Bounds on the spread of a 6a₁ hole in OCl₂

OCl₂ lies in the yz plane, with z pointing from O along the bisector of its two equal bonds. It has O–Cl = 1.73 Å and ∠ClOCl = 113°. Ĥ is the Coulomb Hamiltonian of 20 electrons (22 more are frozen) in 12 orbitals: 6a₁² 5b₂² 7a₁² 2b₁² 6b₂² 8a₁² 2a₂² 9a₁² 7b₂² 3b₁² of Hartree–Fock (RHF) in cc-pVDZ, and the 2 virtual combinations closest to the STO-3G space. Its rounded integrals define a finite-basis problem, not the continuum one. Energies are in eV, with totals counted from E(RHF) = −993.712 Eh. The Fock levels are 6a₁ −39.04 (71% on O), 5b₂ −30.81 (91% on Cl), 7a₁ −28.01 (78% on Cl), 2b₁ −18.06 (71% on O), 6b₂ −17.90 (58% on Cl), 8a₁ −17.38 (51% on O), 2a₂ −13.68 (100% on Cl), 9a₁ −13.23 (81% on Cl), 7b₂ −13.08 (99% on Cl), 3b₁ −12.26 (71% on Cl), 10a₁ 2.77 (62% on Cl) and 8b₂ 5.87 (52% on Cl). Percentages are uncertified weights of orbitals on sets of like atoms and, below, of vectors in excitations i → a of the RHF determinant (only the largest are listed).

ψ is the lowest of 480 ¹A₁ states (in C₂v). An electron is suddenly removed from 6a₁. Bound the probability F(t) that the ion is left less than t above ψ, from k Lanczos steps on the normalized hole state. Their diagonal and off-diagonal elements a_k and b_k are fixed by its first 2k energy moments (ψ comes from an untimed, verified diagonalization). Bounds are rounded outwards. Widths are taken from the printed bounds; other table entries, intermediate steps and diagnostics use unrounded values.

The 6a₁ spin orbital has occupation 0.9967, and its hole spreads over 2199 ²A₁ states with mean a₁ = 39.264, against Koopmans' 39.04. The variance, b₁² = 8.179², is 32% 6a₁ 6b₂ → 8b₂, 18% 6a₁ 8a₁ → 10a₁ and 9.0% 7a₁ 6b₂ → 8b₂. By Cantelli, F(31) ≤ 8.179²/(8.179² + 8.264²) ≈ 0.495 and F(55) ≥ 15.736²/(8.179² + 15.736²) ≈ 0.787.

With a₂ = 55.491 and b₂ = 15.472, the orthonormal polynomials at t = 43 are p₁ = 3.736/8.179 = 0.4568 and p₂ = (−12.491×0.4568 − 8.179)/15.472 = −0.8974. So a line at 43 can hold at most 1/(1 + 0.4568² + 0.8974²) ≈ 0.497. It does so when the Lanczos matrix is extended to 3×3 with the diagonal element 43 − 15.472×0.4568/(−0.8974) ≈ 50.9, which gives the rounded weights 0.4625 at 32.5, 0.4966 at 43 and 0.0409 at 70.1. By the Chebyshev–Markov–Stieltjes inequalities, its weight below t, without and with that line, encloses the true one: F(43) is in [0.462, 0.960]. No gap is needed.

The chain goes on with (a, b) = (62.6, 24.9), (63.6, 31.8), …, and 32 steps take 58 ms. The table bounds F(t), and its last row the most that any cell of a fine partition of the energy axis can hold:
t | k = 1 | k = 2 | k = 4 | k = 8 | k = 16 | k = 32
31 | [0, 0.495] | [0, 0.316] | [0, 0.270] | [0.002, 0.160] | [0.007, 0.076] | [0.011, 0.044]
35 | [0, 0.787] | [0, 0.771] | [0.005, 0.728] | [0.017, 0.686] | [0.042, 0.637] | [0.097, 0.562]
37 | [0, 0.929] | [0.008, 0.905] | [0.071, 0.853] | [0.170, 0.805] | [0.337, 0.745] | [0.460, 0.702]
39 | [0, 1] | [0.131, 0.935] | [0.225, 0.901] | [0.405, 0.839] | [0.546, 0.781] | [0.618, 0.744]
41 | [0.042, 1] | [0.313, 0.949] | [0.388, 0.925] | [0.555, 0.863] | [0.637, 0.817] | [0.681, 0.784]
43 | [0.172, 1] | [0.462, 0.960] | [0.518, 0.940] | [0.641, 0.886] | [0.690, 0.854] | [0.728, 0.821]
47 | [0.472, 1] | [0.642, 0.978] | [0.685, 0.963] | [0.735, 0.936] | [0.779, 0.906] | [0.808, 0.886]
55 | [0.787, 1] | [0.800, 1] | [0.840, 0.992] | [0.878, 0.982] | [0.901, 0.973] | [0.916, 0.965]
any one line | ≤ 1 | ≤ 0.90 | ≤ 0.79 | ≤ 0.71 | ≤ 0.61 | ≤ 0.48

Diagonalization (uncertified) finds the main lines 0.050 at 33.94 (11% 5b₂ 7b₂ → 10a₁), 0.091 at 35.23 (13% 6b₂ 8a₁ 9a₁ → 10a₁ 8b₂), 0.070 at 35.66 (6.8% 6a₁ hole) and 0.033 at 35.72 (5.1% 7a₁ 8a₁ → 10a₁). The widest interval left, at t = 35, is 0.23 eV from the line at 35.23. At k = 32, the moments prove that no state of the ion holds half of the 6a₁ hole, so the orbital picture fails for it.

For each hole, the same bounds on F at a window's two ends bound the weight in it:
hole | occupation | a₁ | b₁ | k | heaviest Ritz line | window | weight in it
6a₁ | 0.997 | 39.26 | 8.18 | 32 | 0.468 at 35.45 | 33 to 37 | [0.289, 0.684]
5b₂ | 0.998 | 30.79 | 4.86 | 32 | 0.376 at 28.38 | 26 to 30 | [0.373, 0.737]
7a₁ | 0.998 | 28.05 | 5.80 | 32 | 0.437 at 25.84 | 24 to 28 | [0.331, 0.795]
2b₁ | 1.000 | 18.17 | 7.54 | 32 | 0.443 at 14.56 | 13 to 17 | [0.721, 0.762]
6b₂ | 0.972 | 18.81 | 5.99 | 32 | 0.628 at 17.45 | 15 to 19 | [0.894, 0.910]
8a₁ | 0.980 | 17.89 | 6.37 | 32 | 0.685 at 15.44 | 13 to 17 | [0.778, 0.851]
2a₂ | 1.000 | 13.57 | 3.72 | 32 | 0.892 at 12.47 | 10 to 14 | [0.891, 0.893]
9a₁ | 0.988 | 13.40 | 4.96 | 32 | 0.921 at 12.14 | 10 to 14 | [0.920, 0.922]
7b₂ | 0.997 | 13.02 | 3.81 | 32 | 0.927 at 12.08 | 10 to 14 | [0.926, 0.928]
3b₁ | 0.999 | 12.26 | 5.58 | 32 | 0.873 at 10.57 | 9 to 13 | [0.872, 0.873]